O(4) quantum rotors on the maple-leaf lattice

Each site of the infinite maple-leaf lattice (the 3.3.3.3.6 tiling, whose bonds form disjoint hexagons, disjoint triangles and dimers) has a unit vector n with 4 components, whose squared angular momentum L² has levels l(l + 2). A site has 2 hexagon bonds, 2 triangle bonds and 1 dimer bond.
H = ½ Σ L_i² − (1/3) Σ_hexagon n_i·n_j − (1/3) Σ_triangle n_i·n_j − (1/6) Σ_dimer n_i·n_j.
Bound the ground-state energy per site, e.

Bounds are rounded outwards (lower ones down, upper ones up). Gaps come from the printed bounds.

Write the coupling as −¾n·γn, where the matrix γ has 2/9 on hexagon bonds, 2/9 on triangle bonds and 1/9 on dimer bonds. Then −1 ≤ γ ≤ 1, and dropping L² gives e ≥ −3/4. Next give each bond the share |γ_ij| of its ends' kinetic energy. Its ground state is rotation invariant, and there it is |γ_ij| times the pendulum L² − (3/2) cos θ, with cos θ = n_i·n_j, which is tridiagonal on the zonal harmonics C_l, since cos θ C_l = ((l + 2)C_(l+1) + l C_(l−1))/(2l + 2). Its off-diagonal entries are negative, so putting any positive numbers in place of the C_l bounds it by the least ratio of a row's value to its C_l. Successive ratios C_l/C_(l−1) = 0.121, 0.0697, 1, 1, … give at least −0.1818. The shares add up to ½ per site, so e ≥ −0.0909.

Completing a square gives L_i² ≥ div F_i − F_i² for any tangent field F_i. For a matrix B = b(γ), let F_i be the part of (Bn)_i tangent to the sphere, and s = n_i·(Bn)_i. Then L_i² ≥ 3(B_ii − s) + s² − (Bn)_i², and s² − 3s ≥ −9/4. What is left of H is a quadratic form in unit vectors, which its extreme eigenvalue bounds, so
e ≥ (3/2) tr b − 9/8 − ½ max(b² + (3/2)γ),
with the trace taken per site and the maximum over −1 ≤ γ ≤ 1. Closed walks, with steps u = 2/9, v = 2/9 and w = 1/9, give tr γ² = 2u² + 2v² + w² = 17/81, tr γ³ = 6uvw + 2v³ = 40/729, tr γ⁴ = 6u⁴ + 20u²v² + 8u²w² + 8uv²w + 6v⁴ + 8v²w² + w⁴ = 641/6561 and tr γ⁵ = 50u³vw + 30u²v³ + 10u²vw² + 50uv³w + 20uvw³ + 10v⁵ + 10v³w² ≈ 0.0528, while tr γ = 0.
b = 1.63 − 0.46γ has tr b = 1.63 and b² + (3/2)γ = 2.6569 + 0.0004γ + 0.2116γ² ≤ 2.8689, so e ≥ −0.1145.
b = 1.579 − 0.487γ − 0.093γ² has tr b ≈ 1.55948 and b² + (3/2)γ = 2.493241 − 0.037946γ − 0.056525γ² + 0.090582γ³ + 0.008649γ⁴ ≤ 2.4981, so e ≥ −0.0349.
b = 1.568 − 0.479γ − 0.084γ² − 0.026γ³ has tr b ≈ 1.54894 and b² + (3/2)γ = 2.458624 − 0.002144γ − 0.033983γ² − 0.001064γ³ + 0.031964γ⁴ + 0.004368γ⁵ + 0.000676γ⁶ ≤ 2.4587, so e ≥ −0.0310.
The spherical model's b = √(2.433 − (3/2)γ) has tr b ≥ 1.54176 by Gauss quadrature, so e ≥ −0.0289.

From above, independent rotors with |ψ|² = exp(κ cos θ) have ⟨cos θ⟩ = m(κ) = I₂(κ)/I₁(κ) and energy (3/8)κm − ¾m². No κ that was tried goes below 0. Let h = (3/2)γn. The Jastrow state |ψ|² = exp(½β Σ n·h) has, by parts, the energy ((3/8)β − ½)⟨n·h⟩. Take β = 0.64. Given the neighbours, n·h has the mean |h|m(β|h|). As m(x)/x falls, |h| ≤ 3/2, and ⟨h²⟩ ≥ 17/36 by Griffiths' inequality, ⟨n·h⟩ ≥ (17/54)m(0.96) ≥ 0.07281, and e ≤ −0.0189. If |ψ|² is the distribution of the directions of correlated Gaussian vectors, the bound is only −0.0163.

The table collects the lower bounds, by the degree of b. Gaps to −0.0189 are relative to the best trial state's |e|, 0.0189.
method | e ≥ | gap | seconds
single bonds | −0.0909 | 381% | –
degree 1 | −0.1145 | 506% | 0.004
degree 2 | −0.0349 | 85% | 0.005
degree 3 | −0.0310 | 64% | 0.006
degree 5 | −0.0290 | 53% | 0.01
degree 8 | −0.0289 | 53% | 0.02
square root | −0.0289 | 53% | 0.1
So −0.0289 ≤ e ≤ −0.0189. Second-order perturbation theory gives −(1/9 + 1/9 + 1/2 × 1/36)/12 ≈ −0.0197, which isn't excluded. Spin waves give −3/4 + 3/2 × 1.176 ≈ 1.01, above a trial state.

With N components, the coupling scaled as N(N − 1), and the better lower bound's gap relative to the size of the upper bound:
N | factor | e ≥ (bonds) | e ≥ (square root) | e ≤ | state | gap
2 | 1/6 | −0.0153 | −0.0077 | −0.0031 | Jastrow | 148%
3 | 1/2 | −0.0455 | −0.0165 | −0.0094 | Jastrow | 76%
5 | 5/3 | −0.1514 | −0.0449 | −0.0314 | Jastrow | 43%
9 | 6 | −0.541 | −0.144 | −0.112 | Gaussian | 29%
16 | 20 | −1.803 | −0.453 | −0.395 | Gaussian | 15%
32 | 248/3 | −7.387 | −1.806 | −1.689 | Gaussian | 6.9%